A renormalized lower bound for the ANNNI chain

Each site n ∈ ℤ has a spin ½, with Pauli matrices Xₙ, Yₙ, Zₙ, and

H = Σₙ [−XₙXₙ₊₁ + 0.75 XₙXₙ₊₂ − Zₙ].

Bound the ground-state energy per site, e, by consistent marginals that a matrix-product tensor compresses.

Bounds are rounded outwards (lower ones down, upper ones up). Gaps come from the printed numbers.

Take the matrix-product state with A(↑) = [[10, 0], [0, −3]] and A(↓) = [[0, 4], [4, 0]]. On the entries 11, 12, 22 of a symmetric M, its transfer map M → ΣAMAᵀ is [[100, 0, 16], [0, −14, 0], [16, 0, 9]], with leading eigenvalue (109 + √9305)/2 ≈ 102.73. Contracting with the fixed point [[0.854, 0], [0, 0.146]] (shown rounded) on both sides gives ⟨XₙXₙ₊₁⟩ = 0.2652, ⟨XₙXₙ₊₂⟩ = −0.0361 and ⟨Zₙ⟩ = 0.8967, so e ≤ −1.1889. Bond dimension χ = 48 gives e ≤ −1.24482. The best product state found has −1.12613, which puts the correlation energy at about 0.11869. Gaps to −1.24482, in brackets below, are fractions of that.

Minimizing the energy over density matrices of a window whose left and right marginals agree gives e ≥ −1.361 on 3 sites (98%), −1.294 on 4 (41%), −1.288 on 5 (36%), −1.261 on 6 (14%), −1.259 on 7 (12%) and −1.25331 on 8 (7.2%), the last in 16 s.

Beyond six sites, keep only ω = (1⊗W⊗1)ρ(1⊗W⊗1)ᵀ, of side 4χ², where W sends the inner spins to the product of their matrices: ↑↑ → [[100, 0], [0, 9]], ↑↓ → [[0, 40], [−12, 0]], ↓↑ → [[0, −12], [40, 0]], ↓↓ → [[16, 0], [0, 16]], and so on. If R and L multiply in one more spin's matrix on the right and on the left, the next length's ω′ ⪰ 0 has tr_right ω′ = (1⊗R)ω(1⊗R)ᵀ and tr_left ω′ = (L⊗1)ω(L⊗1)ᵀ. The state is also averaged over the rotation by π about z, which the six-site ρ must respect. The true state meets all these conditions whatever the tensor, so each entry below is a lower bound on e. A column ends when it stalls, closes the gap or reaches a preset length.

sites | side of ρ | the tensor above | a χ = 3 tensor with energy −1.2398 | a χ = 4 tensor with energy −1.24446
8 | 256 | −1.258 (11%), 0.1 s | −1.2534 (7.2%), 0.4 s | −1.2534 (7.2%), 3 s
12 | 4096 | −1.258 (11%), 0.2 s | −1.2471 (1.9%), 1 s | −1.2470 (1.8%), 12 s
16 | 65536 | −1.258 (11%), 0.4 s | −1.24569 (0.73%), 2 s | −1.24542 (0.51%), 20 s
24 | 2²⁴ | not run | −1.24531 (0.41%), 4 s | −1.24508 (0.22%), 49 s
32 | 2³² | not run | −1.24529 (0.40%), 7 s | not run

Compression leaves a gap of 0.00026 at best in this table, 33 times smaller than the 0.00849 of eight full sites. A random χ = 2 tensor gives −1.258 (11%) on 12 sites. Altogether −1.24508 ≤ e ≤ −1.24482. The lower bound comes from the table's entry for 24 sites and χ = 4, and the upper from the state with χ = 48, by separate certificates that are not printed.

uncertified mean | optimum on 24 sites, χ = 4 | a trial state of large χ
XₙXₙ₊₁ | 0.2037 | 0.2039
XₙXₙ₊₂ | −0.2805 | −0.2786
Zₙ | 0.8310 | 0.8320